The first gap of a non-separable two-dimensional optical lattice, without searching the zone

An atom in the infinite continuum has H = −(∂x² + 1.5∂y²) + V, of period 2π in each coordinate, with

V = −0.8 C₁ − 0.6 C₂ − 0.3 C₃ + 0.3 C₄
C₁ = cos x
C₂ = cos y
C₃ = cos x cos y
C₄ = cos 2x cos y

All quantities are dimensionless, and Eₙ(k) is the nth Bloch level. Bound Δ = min E₂(k) − max E₁(k).

Bounds are rounded outwards (lower ones down, upper ones up). Percentages and bounds on Δ come from the printed numbers.

First compare with separable potentials. For factors in [−1, 1], a product falls short of 1 by at most the sum of their shortfalls, and is at most the mean of their squares. Both bounds are exact at the origin:

−1 + cos x + cos y ≤ C₃ ≤ 1/2 + (1/4) cos 2x + (1/4) cos 2y
−1 + cos 2x + cos y ≤ C₄ ≤ 1/2 + (1/4) cos 4x + (1/4) cos 2y
V ≥ V₋ = −0.45 − 0.8 cos x + 0.225 cos 2x − 0.3 cos y − 0.075 cos 2y
V ≤ V₊ = 0.45 − 1.1 cos x + 0.075 cos 4x − 0.9 cos y + 0.075 cos 2y

Their bands are sums of one-dimensional bands, whose edges are periodic or antiperiodic levels. Leaving out the constants:

axis | V₋: band 1 starts above | V₋: band 2 starts above | V₊: band 1 ends below
x | −0.238 | 0.499 | −0.415
y | −0.032 | 0.520 | −0.123

So E₁ ≤ 0.45 − 0.415 − 0.123 = −0.088 and, exciting along y, E₂ ≥ −0.45 − 0.238 + 0.52 = −0.168. These bounds overlap, so they don't decide whether there is a gap.

Next put walls at x, y = ±π. Every Bloch state is allowed by free (Neumann) walls, and every state within hard (Dirichlet) walls obeys any Bloch condition. So at all k, E₂ is at least the second free level N₂, and E₁ at most the first hard level D₁. The box's states separate by parity. Term by term V ≥ −(0.8×1 + 0.6×1 + 0.3×1 + 0.3×1) = −2, and subdividing the cell proves V ≥ v = −1.41.

The factor cosⁿ(x/2) vanishes on the walls, and has ⟨−∂x²⟩ = n²/(8n − 4) and ⟨cos hx⟩ = n!²/[(n − h)!(n + h)!]. The product with n = 2 and 1 has kinetic energy 1/3 + 3/8, and ⟨C₁⟩ = 2/3, ⟨C₂⟩ = 1/2, ⟨C₃⟩ = 1/3 and ⟨C₄⟩ = 1/12. So D₁ ≤ −0.200, which with the bound from V₋ gives Δ ≥ 0.032.

N₂ is the least of the second all-even free level and the other parities' lowest ones. To see how one is bounded, take the lowest that is odd only in y.

function | kinetic energy t | mean square
f₁ = sin(y/2) | 0.375 | 1/2
f₂ = cos x sin(y/2) | 1.375 | 1/4
f₃ = sin(3y/2) | 3.375 | 1/2
f₄ = cos 2x sin(y/2) | 4.375 | 1/4
f₅ = cos x sin(3y/2) | 4.375 | 1/4
f₆ = cos 2x sin(3y/2) | 7.375 | 1/4
f₇ = cos 3x sin(y/2) | 9.375 | 1/4
f₈ = cos 3x sin(3y/2) | 12.375 | 1/4

C₁f₁ = f₂
C₂f₁ = −(1/2) f₁ + (1/2) f₃
C₃f₁ = −(1/2) f₂ + (1/2) f₅
C₄f₁ = −(1/2) f₄ + (1/2) f₆
Vf₁ = 0.3 f₁ − 0.65 f₂ − 0.3 f₃ − 0.15 f₄ − 0.15 f₅ + 0.15 f₆
C₁f₂ = (1/2) f₁ + (1/2) f₄
C₂f₂ = −(1/2) f₂ + (1/2) f₅
C₃f₂ = −(1/4) f₁ + (1/4) f₃ − (1/4) f₄ + (1/4) f₆
C₄f₂ = −(1/4) f₂ + (1/4) f₅ − (1/4) f₇ + (1/4) f₈
Vf₂ = −0.325 f₁ + 0.225 f₂ − 0.075 f₃ − 0.325 f₄ − 0.225 f₅ − 0.075 f₆ − 0.075 f₇ + 0.075 f₈

Orthogonal to f₁ and f₂, H ≥ t + v ≥ 3.375 − 1.41 = 1.965. So E = 0.38 is a lower bound if the Schur complement of H − E on f₁ and f₂ is nonnegative. Each other function lowers that by at most the product of its couplings over t + v − E, which leaves 1/2 × [[a, b], [b, c]], with
a = 0.295 − 0.09/1.585 − 0.0225/2.585 − 0.01125/5.585 ≥ 0.227
c = 0.61 − 0.005625/1.585 − 0.078125/2.585 − 0.0028125/5.585 − 0.0028125/7.585 − 0.0028125/10.585 ≥ 0.575
|b| = |−0.325 − 0.0225/1.585 − 0.04125/2.585 + 0.005625/5.585| ≤ 0.355
As a > 0 and ac ≥ b², this level is at least 0.38. That is above the −0.168 from V₋.

In large bases of sines and cosines, Ritz's method and a Schur complement, with V ≥ −1.41 on the omitted functions, give:

walls | first function | its energy | lowest level | second level
free | 1 | 0 | [−0.425, −0.424] | [1.144, 1.145]
free | sin(y/2) | 0.675 | [0.42386, 0.42387] | –
free | sin(x/2) | 0.65 | [0.428, 0.429] | –
free | sin(x/2) sin(y/2) | 1.25 | [1.177, 1.178] | –
hard | cos(x/2) cos(y/2) | −0.15 | [−0.25440, −0.25439] | –

So N₂ ≥ 0.42386, from the sin(y/2) level, D₁ ≤ −0.25439, and Δ ≥ 0.67825. Conversely, E₂ ≤ 0.42387 at k = (0, 1/2) and E₁ ≥ −0.25440 at (1/2, 1/2), so Δ ≤ 0.67827. Reflected in the walls, a box's states are Bloch states, and here the walls lose nothing within the precision. Smaller bases, with at least one function for each level, fall short of that upper bound on Δ as follows.

kinetic energy up to | free functions | N₂ ≥ | D₁ ≤ | Δ ≥ | relative shortfall | time
1 | 5 | −0.28 | −0.14 | −0.14 | 121% | 9 ms
2.5 | 10 | 0.38 | −0.14 | 0.52 | 23% | 14 ms
5 | 17 | 0.4237 | −0.2525 | 0.6762 | 0.31% | 8 ms
10 | 33 | 0.42384 | −0.25436 | 0.67820 | 0.010% | 7 ms

Moving one pair of walls to 0 and 2π gives N₂ ≥ −0.385 and D₁ ≤ 0.588 for x; N₂ ≥ −0.292 and D₁ ≤ 0.479 for y. Each of these fails to separate the bands.